Quantum Max Cut on the Frucht graph, with weights

On 12 qubits, hᵢⱼ = (1 − SWAPᵢⱼ)/2 projects on a singlet. Bound the top eigenvalue λ of Σ w hᵢⱼ over the 18 edges:
w = 3 on 1–7, 1–8, 2–8, 5–6, 6–11, 8–12, 9–10
w = 2 on 2–3, 3–4, 3–9, 4–5, 4–10, 5–10, 9–12
w = 1 on 1–2, 6–7, 7–11, 11–12

Bounds are rounded outwards (lower ones down, upper ones up). Percentages come from the printed bounds, and the share of λ that the matching achieves is rounded down.

Any state's score bounds λ from below. A maximum cut, {1,2,4,6,10,12} | {3,5,7,8,9,11}, misses 1–2, 3–9, 4–10, 7–11, and scores 33/2 as a product state. Singlets on the matching 1–7, 2–3, 4–5, 6–11, 8–12, 9–10 leave 1/4 on the other edges, and score 16 + 23/4 = 21.75.

From above, a star of d edges has Σh ≤ (d+1)/2, so the positive parts of 2⟨h⟩ − 1 form a fractional matching. Its dual, yᵢ + yⱼ ≥ w with y = 3 on {1}, 5/2 on {8}, 3/2 on {3,5,6,9,10,11} and 1/2 on {2,4,12} (0 elsewhere), gives λ ≤ (39 + 16)/2 = 27.5.

Squares of Hermitian operators are nonnegative, and expand by h² = h and {hᵢⱼ, hᵢₖ} = (hᵢⱼ + hᵢₖ − hⱼₖ)/2.
  (8 − h₁,₂ − 7h₁,₇ − 3h₁,₈)² = 64 − 10h₁,₂ − 49h₁,₇ − 27h₁,₈ − 3.5h₂,₇ − 1.5h₂,₈ − 10.5h₇,₈, weight 4
  (5 − 3(h₂,₃ + h₃,₄) − h₃,₉)² = 25 − 15(h₂,₃ + h₃,₄) − 6h₃,₉ − 4.5h₂,₄ − 1.5(h₂,₉ + h₄,₉), weight 12
  (7 − 5h₅,₆ − h₆,₇ − 4h₆,₁₁)² = 49 − 32.5h₅,₆ − 8.5h₆,₇ − 28h₆,₁₁ − 2.5h₅,₇ − 10h₅,₁₁ − 2h₇,₁₁, weight 8
  (5 − 4h₁,₇ − h₆,₇ − 2h₇,₁₁)² = 25 − 18h₁,₇ − 6h₆,₇ − 11h₇,₁₁ − 2h₁,₆ − 4h₁,₁₁ − h₆,₁₁, weight 3
  (6 − 2h₁,₈ − 4h₂,₈ − 3h₈,₁₂)² = 36 − 13h₁,₈ − 22h₂,₈ − 18h₈,₁₂ − 4h₁,₂ − 3h₁,₁₂ − 6h₂,₁₂, weight 12
  (8 − 2h₃,₉ − 6h₉,₁₀ − 3h₉,₁₂)² = 64 − 19h₃,₉ − 45h₉,₁₀ − 27h₉,₁₂ − 6h₃,₁₀ − 3h₃,₁₂ − 9h₁₀,₁₂, weight 6
  (2 − (h₆,₁₁ + h₇,₁₁ + h₁₁,₁₂))² = 4 − 2(h₆,₁₁ + h₇,₁₁ + h₁₁,₁₂) − 0.5(h₆,₇ + h₆,₁₂ + h₇,₁₂), weight 21
  (5 − 3(h₈,₁₂ + h₁₁,₁₂) − h₉,₁₂)² = 25 − 15(h₈,₁₂ + h₁₁,₁₂) − 6h₉,₁₂ − 1.5(h₈,₉ + h₉,₁₁) − 4.5h₈,₁₁, weight 3
  (3 − 2(h₄,₅ + h₄,₁₀ + h₅,₁₀))² = 9 − 6(h₄,₅ + h₄,₁₀ + h₅,₁₀), weight 30
The weighted sum is ≥ 0, with constant 4×64 + 12×25 + 8×49 + 3×25 + 12×36 + 6×64 + 21×4 + 3×25 + 30×9 = 2268. Dropping non-edges, each coefficient of −h should reach 90w:
  1–2: 4×10 + 12×4 = 88, short by 2
  1–7: 4×49 + 3×18 = 250, short by 20
  1–8: 4×27 + 12×13 = 264, short by 6
  2–3: 12×15 = 180
  2–8: 4×1.5 + 12×22 = 270
  3–4: 12×15 = 180
  3–9: 12×6 + 6×19 = 186
  4–5: 30×6 = 180
  4–10: 30×6 = 180
  5–6: 8×32.5 = 260, short by 10
  5–10: 30×6 = 180
  6–7: 8×8.5 + 3×6 + 21×0.5 = 96.5
  6–11: 8×28 + 3×1 + 21×2 = 269, short by 1
  7–11: 8×2 + 3×11 + 21×2 = 91
  8–12: 12×18 + 3×15 = 261, short by 9
  9–10: 6×45 = 270
  9–12: 6×27 + 3×6 = 180
  11–12: 21×2 + 3×15 = 87, short by 3
Since h ≤ 1, λ ≤ (2268 + 51)/90 < 25.7667.

Diagonalization certifies 23.8226 ≤ λ ≤ 23.8227. Measured from the lower end, the stars are 15% off and these squares 8.2%. At level k of a hierarchy, a semidefinite program finds the best sum of squares of degree-k polynomials in Paulis or swaps:
  Pauli level 1 (66 moments): λ ≤ 32.2174, 35% off
  swap level 1 (1551 moments, 1 s): λ ≤ 24.2829, 1.9% off
  Pauli level 2 (1551 moments, 2 s): λ ≤ 23.9147, 0.39% off

Uncertified ⟨h⟩ at swap level 1 (in brackets, the top eigenstate): 0.23 (0.19) on 1–2, 0.92 (0.96) on 1–7, 0.46 (0.43) on 1–8, 0.64 (0.59) on 2–3, 0.69 (0.69) on 2–8, 0.75 (0.78) on 3–4, 0.47 (0.45) on 3–9, 0.55 (0.53) on 4–5, 0.48 (0.43) on 4–10, 0.73 (0.70) on 5–6, 0.40 (0.36) on 5–10, 0.32 (0.31) on 6–7, 0.73 (0.77) on 6–11, 0.32 (0.21) on 7–11, 0.69 (0.71) on 8–12, 0.84 (0.88) on 9–10, 0.51 (0.42) on 9–12, 0.62 (0.58) on 11–12. The relaxation puts 7.504 on the 21 pairs within {1,2,6,7,8,11,12}, where a total spin ≥ 1/2 allows (7 − 1)(7 + 3)/8 = 7.5. That constraint alone gains almost nothing.

By the printed squares alone, the matching achieves 21.75/25.7667 ≥ 84.4% of λ.